Blume–Emery–Griffiths model on the diamond lattice, with J₁, J₃, K₁ and D

The infinite diamond lattice has sites (0,0,0), (1,1,1), repeated with periods (2,2,0), (2,0,2) and (0,2,2), with metric R² = x² + y² + z². Each site has a spin S = 0 or ±1, and H = Σ J SᵢSⱼ + Σ K Sᵢ²Sⱼ² + Σ D Sᵢ², counting each pair once, with couplings labelled by symmetry class.

class | R² | example | pairs per site
1 | 3 | (0,0,0) to (1,1,1) | 2
3 | 11 | (0,0,0) to (−3,1,1) | 6

Bound the ground-state energy per site, E₀, for (J₁, J₃, K₁, D) = (−10, 3, 4, −4), (4, −1, 1, −1), (3, −2, 3, 8), (−4, 3, 3, 6), (3, 1, 1, 1) and (8, −8, 3, 30).

With spatial averages Q = ⟨S²⟩, C = ⟨SᵢSⱼ⟩ and X = ⟨Sᵢ²Sⱼ²⟩, the energy per site is E = 2J₁C₁ + 6J₃C₃ + 2K₁X₁ + DQ. An inequality that holds in every state of a small cluster can be averaged over all the cluster's symmetry images. That makes it a linear constraint on these moments in any configuration, periodic or not. Below, a, b, c, … are the values on a cluster's sites, in order, and brackets give the classes of their pairs. Each step adds a constraint that the last optimum violates, and minimizes E again. The steps were picked from a wider search, with the final certificate known.

For (−10, 3, 4, −4), E = −4Q − 20C₁ + 18C₃ + 8X₁. Term by term, E ≥ −42 at the moments (Q, C₁, C₃, X₁) = (1, 1, −1, 0).
On the pair a (0,0,0), b (1,1,1) [in class 1], −ab + a²b² ≥ 0 in all 3² states, so L₁ = −C₁ + X₁ ≥ 0. It was −1 at the last optimum; now linear programming gives E ≥ −34 at (1, 1, −1, 1).
On the tetrahedron a (2,−2,0), b (0,0,0), c (1,1,1), d (2,0,2) [bc, cd in class 1; ab, ad, bd in a further class 2, with R² = 8; ac in 3], the integer N = a−2b+3c−2d has ⟨N⟩ = 0 and ⟨N²⟩ = 18Q − 24C₁ + 6C₃, so N(N−1) ≥ 0 gives L₂ = 3Q − 4C₁ + C₃ ≥ 0. It was −2; now E ≥ −28 at (1, 1/2, −1, 1/2).
On the sites of L₁, −a² − b² + a²b² ≥ −1 in all 3² states, so L₃ = 1 − 2Q + X₁ ≥ 0. It was −1/2; now E ≥ −24 at (1, 1/2, −1, 1).
On the tetrahedron a (0,0,0), b (2,2,0), c (3,−1,1), d (1,1,1), add these lines, whose means follow the arrows:
  2(c² + d²) + a² + b² → 6Q
  −(ad + bd) → −2C₁
  3(ac + bc) → 6C₃
  −(a²d² + b²d²) → −2X₁
  2ab − 2cd → 0, in class 2
Over 3⁴ states the least sum is 0, so L₄ = 3Q − C₁ + 3C₃ − X₁ ≥ 0. It was −3/2; now E ≥ −186/11 at (1, 7/11, −5/11, 1).
On the sites of L₄, add:
  3d² + 2(a² + b²) + c² → 8Q
  −5(ad + bd) → −10C₁
  3(ac + bc) → 6C₃
  4ab − 4cd → 0, in class 2
Over 3⁴ states the least sum is 0, so L₅ = 4Q − 5C₁ + 3C₃ ≥ 0. It was −6/11; now E ≥ −15 at (1, 1/2, −1/2, 1).
The certificate is E + 15 = (21/2)L₃ + (5/2)L₄ + (7/2)L₅ + (9/2)(1 − Q), in which no term is negative. From above, a search of periodic cells suggests S = −1 where x + y − z ≡ 0, 1 mod 8; otherwise S = +1 (4-site cell). Per cell SᵢSⱼ sums to 4 over 8 and −12 over 24 pairs, which matches the optimum, so E₀ = −15.
Relative to the ordering energy (a uniformly random configuration’s energy minus this one’s), 8/9 + 15 = 143/9, the gap went 170%, 120%, 82%, 57%, 12%, 0, and dropping one constraint reopens it to 44% (L₃), 19% (L₄) or 12% (L₅). For general couplings the multipliers are (J₁ + 5J₃ + 4K₁)/2 on L₃, (J₁ + 5J₃)/2 on L₄, (−J₁ − J₃)/2 on L₅ and (J₃ − 3J₁ − 8K₁ − 2D)/2 on (1 − Q). Varying K₁ alone, the proof holds for −5/4 ≤ K₁ ≤ 41/8.

For (4, −1, 1, −1), E = −Q + 8C₁ − 6C₃ + 2X₁. With L₁ to L₅, E ≥ −29/2 at (1/2, −1, 1, 0).
On the sites of L₁, ab + a²b² ≥ 0 in all 3² states, so L₆ = C₁ + X₁ ≥ 0. It was −1; now E ≥ −13 at (1, −1, 1, 1).
On the tetrahedron a (0,0,0), b (−2,2,0), c (1,1,1), d (−2,0,2) [ac in 1; ab, ad, bd in 2; bc, cd in 3], N = 2b+2d−a−3c has ⟨N⟩ = 0 and ⟨N²⟩ = 18Q + 6C₁ − 24C₃, so N(N−1) ≥ 0 gives L₇ = 3Q + C₁ − 4C₃ ≥ 0. It was −2; now E ≥ −10 at (1, −1, 1/2, 1).
On the sites of L₄, add:
  3d² + 2(a² + b²) + c² → 8Q
  5(ad + bd) → 10C₁
  −3(ac + bc) → −6C₃
  4ab − 4cd → 0, in class 2
Over 3⁴ states the least sum is 0, so L₈ = 4Q + 5C₁ − 3C₃ ≥ 0. It was −5/2; now E ≥ −105/17 at (1, −7/17, 11/17, 1).
On the sites of L₄, add:
  2(c² + d²) + a² + b² → 6Q
  ad + bd → 2C₁
  −3(ac + bc) → −6C₃
  −(a²d² + b²d²) → −2X₁
  2ab − 2cd → 0, in class 2
Over 3⁴ states the least sum is 0, so L₉ = 3Q + C₁ − 3C₃ − X₁ ≥ 0. It was −6/17; now E ≥ −6 at (1, −1/2, 1/2, 1).
The certificate is E + 6 = (5/2)L₃ + (3/2)L₈ + (1/2)L₉ + (7/2)(1 − Q). Take S = −1 where x + y − z ≡ 0, 5 mod 8; otherwise S = +1 (4-site cell). Per cell SᵢSⱼ sums to −4 over 8 and 12 over 24 pairs, which matches the optimum, so E₀ = −6.
Relative to the ordering energy, 2/9 + 6 = 56/9, the gap went 137%, 113%, 64%, 2.8%, 0, and dropping one constraint reopens it to 22% (L₃), 48% (L₈) or 2.8% (L₉). As C₃ = 1/2 − (5/12)L₃ + (1/12)L₈ − (5/12)L₉ − (1/12)(1 − Q), any configuration within ε of E₀ has 1/2 − (5/6)ε ≤ C₃ ≤ 1/2 + (1/18)ε.

For (3, −2, 3, 8), E = 8Q + 6C₁ − 12C₃ + 6X₁. With L₁ to L₉, E ≥ −1/2 at (1/2, 0, 3/8, 0).
On the tetrahedron a (0,0,0), b (2,2,0), c (3,−1,1), d (1,1,1) [ad, bd in 1; ab, cd in 2; ac, bc in 3], 2b² + 2c² + 2ab − 2ac + ad − 4bc + 2bd − 2cd + a²d² ≥ 0 in all 3⁴ states, so L₁₀ = 4Q + 3C₁ − 6C₃ + X₁ ≥ 0. It was −1/4; now E ≥ 0 at (0, 0, 0, 0).
The certificate is E = 2L₁₀ + 4X₁. Take S = 0 everywhere. Per cell SᵢSⱼ sums to 0 over 4 and 0 over 12 pairs, which matches the optimum, so E₀ = 0.
Relative to the ordering energy, 8, the gap went 6.3%, 0, and dropping one constraint reopens it to 6.3% (L₁₀). For general couplings the multipliers are 2J₁ + 15J₃ + 3D on L₆, 12J₃ + 3D on L₇, −9J₃ − 2D on L₁₀ and 2K₁ − 2J₁ − 6J₃ − D on X₁. Varying K₁ alone, the proof holds for K₁ ≥ 1. Below 1 the structure is beaten by S = −1 at (0,0,0), (1,5,1); S = +1 at (0,4,0), (1,1,1); otherwise S = 0, with periods (2,0,2), (2,4,−2), (−2,4,2) (8-site cell), with moments (1/2, −1/4, 1/4, 1/4).

For (−4, 3, 3, 6), E = 6Q − 8C₁ + 18C₃ + 6X₁. With L₁ to L₁₀, E ≥ −6 at (1/2, 0, −1/2, 0).
On a (1,−1,−1), b (−1,1,−1), c (0,0,0), d (2,2,0), e (−1,−1,1), f (1,1,1), g (2,0,2), k (0,2,2), add:
  6(a² + b² + d² + e² + g² + k²) − 6(c² + f²) → 24Q
  −5(ac + bc + ce + df + fg + fk) → −30C₁
  11(ad + ag + bd + bk + eg + ek) → 66C₃
  6c²f² + 3(a²c² + b²c² + c²e² + d²f² + f²g² + f²k²) → 24X₁
  4(ab + ae + be + dg + dk + gk) − 4(af + bf + cd + cg + ck + ef) → 0, in class 2
Over 3⁸ states the least sum is −6, so L₁₁ = 1 + 4Q − 5C₁ + 11C₃ + 4X₁ ≥ 0. It was −5/2; now E ≥ −107/44 at (19/22, 35/88, −43/88, 8/11).
On the sites of L₁₁, add:
  4(a² + b² + d² + e² + g² + k²) − 6(c² + f²) → 12Q
  2cf − 5(ac + bc + ce + df + fg + fk) → −28C₁
  10(ad + ag + bd + bk + eg + ek) → 60C₃
  3(a²c² + b²c² + c²e² + d²f² + f²g² + f²k²) + 2c²f² → 20X₁
  4(ab + ae + be + dg + dk + gk) − 4(af + bf + cd + cg + ck + ef) → 0, in class 2
Over 3⁸ states the least sum is −12, so L₁₂ = 3 + 3Q − 7C₁ + 15C₃ + 5X₁ ≥ 0. It was −39/44; now E ≥ −9/4 at (5/8, −3/8, −5/8, 3/8).
On the sites of L₁₁, add:
  4(a² + b² + d² + e² + g² + k²) → 24Q
  cf − 2(ac + bc + ce + df + fg + fk) → −11C₁
  6(ad + ag + bd + bk + eg + ek) → 36C₃
  c²f² → X₁
  2(ab + ae + be + dg + dk + gk) − 2(af + bf + cd + cg + ck + ef) → 0, in class 2
Over 3⁸ states the least sum is 0, so L₁₃ = 24Q − 11C₁ + 36C₃ + X₁ ≥ 0. It was −3; now E ≥ −32/15 at (47/75, −7/75, −34/75, 19/75).
On the sites of L₁₁, add:
  4(a² + b² + d² + e² + g² + k²) − 12(c² + f²) → 0
  cf − 4(ac + bc + ce + df + fg + fk) → −23C₁
  11(ad + ag + bd + bk + eg + ek) → 66C₃
  7c²f² + 4(a²c² + b²c² + c²e² + d²f² + f²g² + f²k²) → 31X₁
  4(ab + ae + be + dg + dk + gk) − 4(af + bf + cd + cg + ck + ef) → 0, in class 2
Over 3⁸ states the least sum is −18, so L₁₄ = 18 − 23C₁ + 66C₃ + 31X₁ ≥ 0. It was −48/25; now E ≥ −70/33 at (20/33, 2/33, −13/33, 10/33).
The certificate is E + 70/33 = (137/132)L₁₁ + (32/99)L₁₂ + (29/792)L₁₃ + (5/792)L₁₄. Take S = −1 at (0,0,0), (1,1,1); S = +1 at (0,4,0), (1,5,1); otherwise S = 0, with periods (2,0,2), (2,4,−2), (−2,4,2) (8-site cell). Per cell SᵢSⱼ sums to 4 over 16 and −12 over 48 pairs, and the moments are (1/2, 1/4, −1/4, 1/4), so −70/33 ≤ E₀ ≤ −2. The gap, (32/99)·(1/4) + (29/792)·(1/2) + (5/792)·(7/2) = 4/33, comes from L₁₂ = 1/4, L₁₃ = 1/2 and L₁₄ = 7/2. The search did not close it.
Relative to the ordering energy, 20/3 + 2 = 26/3, the gap went 46%, 5.0%, 2.9%, 1.5%, 1.4%, and dropping one constraint widens it to 5.7% (L₁₁), 3.7% (L₁₂), 2.2% (L₁₃) or 1.5% (L₁₄). The simpler choice of S = −1 where x + y − z ≡ 0, 1 mod 8; otherwise S = +1 (4-site cell) has moments (1, 1/2, −1/2, 1), so the certificate's nonzero terms are L₁₁ = 1, L₁₃ = 3/2 and L₁₄ = 9/2, and it lies (137/132)·1 + (29/792)·(3/2) + (5/792)·(9/2) = 37/33 above the lower bound.

For (3, 1, 1, 1), E = Q + 6C₁ + 6C₃ + 2X₁. With L₁ to L₁₄, E ≥ −9 at (1, −1, −1, 1).
The certificate is E + 9 = (1/3)L₄ + (7/3)L₆ + 4(1 + C₁) + 5(1 + C₃). Take S = −1 where x ≡ 1 mod 2; otherwise S = +1 (2-site cell). Per cell SᵢSⱼ sums to −4 over 4 and −12 over 12 pairs, which matches the optimum, so E₀ = −9.
Relative to the ordering energy, 14/9 + 9 = 95/9, dropping one constraint reopens the gap to 2.0% (L₆). Dropping just L₄ costs nothing. For general couplings the multipliers are D/3 on L₄, (6K₁ + D)/3 on L₆, 2J₁ − 2K₁ on (1 + C₁) and 6J₃ − D on (1 + C₃). Varying J₃ alone, the proof holds for J₃ ≥ 1/6.

For (8, −8, 3, 30), E = 30Q + 16C₁ − 48C₃ + 6X₁. With L₁ to L₁₄, E ≥ −20/9 at (5/9, 1/9, 4/9, 1/9).
On a (1,−1,−1), b (3,1,−1), c (0,0,0), d (4,0,0), e (2,2,0), f (1,1,1), add:
  6(a² + d²) + 4b² → 16Q
  6bd + 2(ac + be + cf) − 3ef → 9C₁
  −4bc − 6(ae + df) − 12ad → −28C₃
  3e²f² + 2(a²c² + b²d² + b²e² + c²f²) → 11X₁
  6(af + de) − 4bf − 8ab → 0, in class 2
Over 3⁶ states the least sum is 0, so L₁₅ = 16Q + 9C₁ − 28C₃ + 11X₁ ≥ 0. It was −4/3; now E ≥ −92/45 at (29/45, 1/45, 22/45, 13/45).
On a (0,2,−2), b (2,−2,0), c (0,0,0), d (1,1,1), e (−2,0,2) [cd in 1; ac, bc, ce in 2; ad, bd, de in 3; ab, ae, be in a further class 6, with R² = 24], N = c+2d−a−b−e has ⟨N⟩ = 0 and ⟨N²⟩ = 8Q + 4C₁ − 12C₃ − 6C₂ + 6C₆, so N(N−1) ≥ 0 gives 4Q + 2C₁ − 6C₃ − 3C₂ + 3C₆ ≥ 0. On a (2,0,−2), b (2,−2,0), c (4,0,0), d (1,1,1), e (0,2,2) [de in 1; ab, ac, bc in 2; ad, bd, cd in 3; ae, be, ce in 6], N = a+b+c−2d−e has ⟨N⟩ = 0 and ⟨N²⟩ = 8Q + 4C₁ − 12C₃ + 6C₂ − 6C₆, so N(N−1) ≥ 0 gives 4Q + 2C₁ − 6C₃ + 3C₂ − 3C₆ ≥ 0. Adding these two cancels C₂ and C₆ and leaves 8Q + 4C₁ − 12C₃ ≥ 0, or L₁₆ = 2Q + C₁ − 3C₃ ≥ 0. It was −7/45; now E ≥ −1/3 at (17/30, −2/15, 1/3, 2/15).
On a cluster of 6 sites, optimized weights (not listed), checked on all 3⁶ states, give L₁₇ = 7 + 4Q + 19C₁ − 41C₃ + 32X₁ ≥ 0. It was −8/3; now E ≥ −1/4 at (1/2, 1/8, 3/8, 1/8).
The certificate is E + 1/4 = (5/112)L₁ + (7/16)L₁₅ + (80/7)L₁₆ + (1/28)L₁₇. Take S = −1 where x + y − z ≡ 0, 5 mod 8; otherwise S = 0 (4-site cell). Per cell SᵢSⱼ sums to 1 over 8 and 9 over 24 pairs, which matches the optimum, so E₀ = −1/4.
Relative to the ordering energy, 68/3 + 1/4 = 275/12, the gap went 8.6%, 7.8%, 0.36%, 0, and dropping one constraint reopens it to 0.031% (L₁), 1.5% (L₁₅), 7.6% (L₁₆) or 0.36% (L₁₇). The simpler choice of S = 0 everywhere has moments (0, 0, 0, 0), so the certificate's nonzero term is L₁₇ = 7, and it lies (1/28)·7 = 1/4 above the lower bound.

The searches whose results were kept took 0.8 s.